Charge transfer with four strictly correlated electrons on 10 sites of a triangular lattice

A finite lattice model has four electrons, at most one per site. Along two unit vectors at 60°, the sites are A (3,0), B (2,1), C (3,1), D (0,2), E (1,2), F (2,2), G (1,3), H (2,3), J (1,4), K (2,4):

      A
     B C
  D E F
     G H
      J K

The Coulomb pair energy 36/r is rounded to w = 36, 21, 18, 14, 12, 10, 10 at squared distances r² = 1, 3, 4, 7, 9, 12, 13. For 0 ≤ x ≤ 0.6 the mean occupations are ρ = A x, B 0.5, C 0.6 − x, D 0.3, E 0.7 − x, F 0.6, G 0.7 − x, H 0.5, J 0.1 + x, K x. A plan is a mixture of configurations (lists of occupied sites) with these means, and V(x) is the least mean repulsion of any plan.

The pair energies are
   B  C  D  E  F  G  H  J  K
A 36 36 14 18 21 14 14 10 10
B    36 21 36 36 21 18 14 12
C       14 21 36 18 21 14 14
D          36 18 21 14 14 10
E             36 36 21 18 14
F                36 36 21 18
G                   36 36 21
H                      36 36
J                         36

Lower bounds. For a potential u on the sites, let c be the least of repulsion minus summed u over the 210 configurations. Averaging over a plan gives V(x) ≥ c + Σ u_i ρ_i(x), a line of slope u_A + u_J + u_K − u_C − u_E − u_G. Each u below is optimal at the stated x, and a configuration that attains c is in brackets.
1. At x = 0, u = (9, 46, 31, 9, 54, 61, 46, 31, 9, 0) has c = 161 − 170 = −9 (AEFG) and Σuρ = 167.3 − 113x, so V ≥ 158.3 − 113x.
2. At x = 0.6, u = (11, 32, 22, 0, 21, 42, 29, 41, 25, 19) has c = 128 − 109 = 19 (ABHJ) and Σuρ = 112.4 − 17x, so V ≥ 131.4 − 17x.
3. Lines 1 and 2 cross at x ≈ 0.28, where u = (0, 26, 19, 0, 28, 41, 29, 29, 8, 1) has c = 117 − 70 = 47 (ADFH) and Σuρ = 104.2 − 67x, so V ≥ 151.2 − 67x.
4. Lines 1 and 3 cross at x ≈ 0.15, where u = (6, 39, 28, 9, 42, 51, 39, 29, 10, 0) has c = 124 − 109 = 15 (AEFJ) and Σuρ = 141.8 − 93x, so V ≥ 156.8 − 93x.
5. Lines 2 and 3 cross at x ≈ 0.40, where u = (8, 34, 22, 0, 26, 44, 29, 37, 18, 9) has c = 117 − 89 = 28 (ADFH) and Σuρ = 115.4 − 42x, so V ≥ 143.4 − 42x.
6. Lines 1 and 4 cross at x ≈ 0.08, where u = (4, 41, 26, 9, 49, 56, 41, 31, 9, 0) has c = 146 − 140 = 6 (AEFH) and Σuρ = 151.8 − 103x, so V ≥ 157.8 − 103x.
7. Lines 3 and 4 cross at x ≈ 0.22, where u = (0, 29, 22, 3, 32, 45, 33, 30, 11, 1) has c = 124 − 88 = 36 (AEFJ) and Σuρ = 117.2 − 75x, so V ≥ 153.2 − 75x.
8. Lines 3 and 5 cross at x ≈ 0.31, where u = (5, 31, 19, 0, 26, 41, 29, 34, 15, 6) has c = 117 − 80 = 37 (ADFH) and Σuρ = 108.5 − 48x, so V ≥ 145.5 − 48x.
9. Lines 2 and 5 cross at x = 0.48, where u = (8, 32, 22, 0, 24, 44, 29, 39, 22, 15) has c = 98 − 74 = 24 (ADFJ) and Σuρ = 114.4 − 30x, so V ≥ 138.4 − 30x.
10. Lines 5 and 9 cross at x ≈ 0.42, where u = (8, 32, 22, 0, 24, 44, 29, 39, 20, 13) has c = 117 − 91 = 26 (ADFH) and Σuρ = 114.2 − 34x, so V ≥ 140.2 − 34x.
11. Lines 2 and 9 cross at x ≈ 0.54, where u = (11, 34, 22, 0, 23, 44, 29, 41, 23, 17) has c = 128 − 109 = 19 (ABHJ) and Σuρ = 115.8 − 23x, so V ≥ 134.8 − 23x.
12. Lines 9 and 11 cross at x ≈ 0.51, where u = (11, 35, 22, 0, 24, 44, 29, 40, 22, 16) has c = 128 − 108 = 20 (ABHJ) and Σuρ = 116.4 − 26x, so V ≥ 136.4 − 26x.

Upper bounds. At both ends, and wherever the highest line changes, a plan attains it:
x = 0: 0.3 BDFG + 0.3 CEGH + 0.1 BCEH + 0.1 BEFH + 0.1 CEFG + 0.1 CEFJ costs 0.3·153 + 0.3·153 + 0.1·153 + 0.1·183 + 0.1·183 + 0.1·146 = 158.3.
Lines 1 and 6, x = 0.5/10 = 0.05: 0.3 BDFG + 0.3 CEGH + 0.15 CEFJ + 0.1 BCEH + 0.05 AEFH + 0.05 BEFH + 0.05 BFGK costs 0.3·153 + 0.3·153 + 0.15·146 + 0.1·153 + 0.05·146 + 0.05·183 + 0.05·144 = 152.65.
Lines 6 and 4, x = 1/10 = 0.1: 0.3 CEGH + 0.2 BDFG + 0.1 AEFJ + 0.1 BCEH + 0.1 BDFH + 0.1 BFGK + 0.1 CEFJ costs 0.3·153 + 0.2·153 + 0.1·124 + 0.1·153 + 0.1·143 + 0.1·144 + 0.1·146 = 147.5.
Lines 4 and 7, x = 3.6/18 = 0.2: 0.2 AEFJ + 0.2 BDFH + 0.2 CEGH + 0.1 BCGH + 0.1 BDFJ + 0.1 BFGK + 0.1 CEGK costs 0.2·124 + 0.2·143 + 0.2·153 + 0.1·150 + 0.1·124 + 0.1·144 + 0.1·124 = 138.2.
Lines 7 and 3, x = 2/8 = 0.25: 0.25 AEFJ + 0.2 BDFH + 0.15 BFGK + 0.1 BCGH + 0.1 CEGK + 0.1 CEHJ + 0.05 BDGH + 0.05 CDGH costs 0.25·124 + 0.2·143 + 0.15·144 + 0.1·150 + 0.1·124 + 0.1·131 + 0.05·131 + 0.05·124 = 134.45.
Lines 3 and 8, x = 5.7/19 = 0.3: 0.2 AEFJ + 0.2 BFGK + 0.2 CEHJ + 0.1 ADFH + 0.1 BCGH + 0.1 BDFK + 0.1 BDGH costs 0.2·124 + 0.2·144 + 0.2·131 + 0.1·117 + 0.1·150 + 0.1·115 + 0.1·131 = 131.1.
Lines 8 and 5, x = 2.1/6 = 0.35: 0.25 BFGK + 0.15 AEHJ + 0.15 CEHJ + 0.1 ADFJ + 0.1 BCGH + 0.1 BDFK + 0.05 ADFH + 0.05 AEFJ + 0.05 BDFH costs 0.25·144 + 0.15·117 + 0.15·131 + 0.1·98 + 0.1·150 + 0.1·115 + 0.05·117 + 0.05·124 + 0.05·143 = 128.7.
Lines 5 and 10, x = 3.2/8 = 0.4: 0.2 AEHJ + 0.2 BFGK + 0.1 ADFH + 0.1 ADFJ + 0.1 BCGK + 0.1 BDFK + 0.1 BFHJ + 0.1 CEHJ costs 0.2·117 + 0.2·144 + 0.1·117 + 0.1·98 + 0.1·122 + 0.1·115 + 0.1·161 + 0.1·131 = 126.6.
Lines 10 and 9, x = 1.8/4 = 0.45: 0.2 AEHJ + 0.2 AFGK + 0.2 BDFK + 0.15 BFHJ + 0.05 ADFJ + 0.05 BCGK + 0.05 BCHJ + 0.05 BDHJ + 0.05 CEHJ costs 0.2·117 + 0.2·120 + 0.2·115 + 0.15·161 + 0.05·98 + 0.05·122 + 0.05·139 + 0.05·117 + 0.05·131 = 124.9.
Lines 9 and 12, x = 2/4 = 0.5: 0.2 AEHJ + 0.2 AFGK + 0.1 ADFK + 0.1 BCHJ + 0.1 BDFK + 0.1 BDHJ + 0.1 BFHJ + 0.1 BFJK costs 0.2·117 + 0.2·120 + 0.1·91 + 0.1·139 + 0.1·115 + 0.1·117 + 0.1·161 + 0.1·137 = 123.4.
Lines 12 and 11, x = 1.6/3 = 8/15: 1/6 ADFK + 1/6 AEHJ + 1/6 AFGK + 1/6 BFJK + 0.1 BDHJ + 0.1 BFHJ + 1/15 BCHJ + 1/30 ABHJ + 1/30 BDHK costs (1/6)·91 + (1/6)·117 + (1/6)·120 + (1/6)·137 + 0.1·117 + 0.1·161 + (1/15)·139 + (1/30)·128 + (1/30)·111 = 1838/15.
Lines 11 and 2, x = 3.4/6 = 17/30: 7/30 BFJK + 2/15 ADFK + 2/15 AEHJ + 2/15 AFGK + 0.1 AFHJ + 0.1 BDHJ + 1/15 ABHJ + 1/15 BDHK + 1/30 BCHJ costs (7/30)·137 + (2/15)·91 + (2/15)·117 + (2/15)·120 + 0.1·138 + 0.1·117 + (1/15)·128 + (1/15)·111 + (1/30)·139 = 3653/30.
x = 0.6: 0.2 BFJK + 0.1 ABHJ + 0.1 ADFK + 0.1 AEHJ + 0.1 AFGK + 0.1 AFHJ + 0.1 AFJK + 0.1 BDHJ + 0.1 BDHK costs 0.2·137 + 0.1·128 + 0.1·91 + 0.1·117 + 0.1·120 + 0.1·138 + 0.1·116 + 0.1·117 + 0.1·111 = 121.2.
Mixing neighbouring plans attains it in between, so V is exact throughout. Its greatest sag below its end-to-end chord is 8.65, and relative to that the largest gap was 67% with 2 lines, 24% with 3 or 4, 8.8% with 5 to 8, 2.0% with 9 or 10 and 0.66% with 11.

At a kink two potentials are optimal, so their difference stops a combination of counts n from fluctuating:
x | slope | in every optimal plan
0.05 | −113 → −103 | n(DHJK) = 1
0.1 | −103 → −93 | 4n(AC) + 3n(J) + 2n(DK) − 3n(F) − 5n(E) = −1, and also n(ACDK) = 1
0.2 | −93 → −75 | 7n(HJK) − 4n(BE) = 3
0.25 | −75 → −67 | 3n(AK) + 2n(H) − n(EFG) = 1, and also n(AHK) = 1
0.3 | −67 → −48 | 7n(J) + 5n(ABHK) − 2n(E) = 10, and also n(ABEHK) = 2
0.35 | −48 → −42 | n(DEG) = 1
0.4 | −42 → −34 | 2n(K) + n(HJ) − n(BE) = 1
0.45 | −34 → −30 | n(JK) = 1
0.5 | −30 → −26 | 3n(AB) + n(HK) = 4
8/15 | −26 → −23 | n(HJK) − n(BE) = 1
17/30 | −23 → −17 | n(JK) − n(BEF) = 0
For any bias b between −67 and −48, V(x) − bx is least at x = 0.3.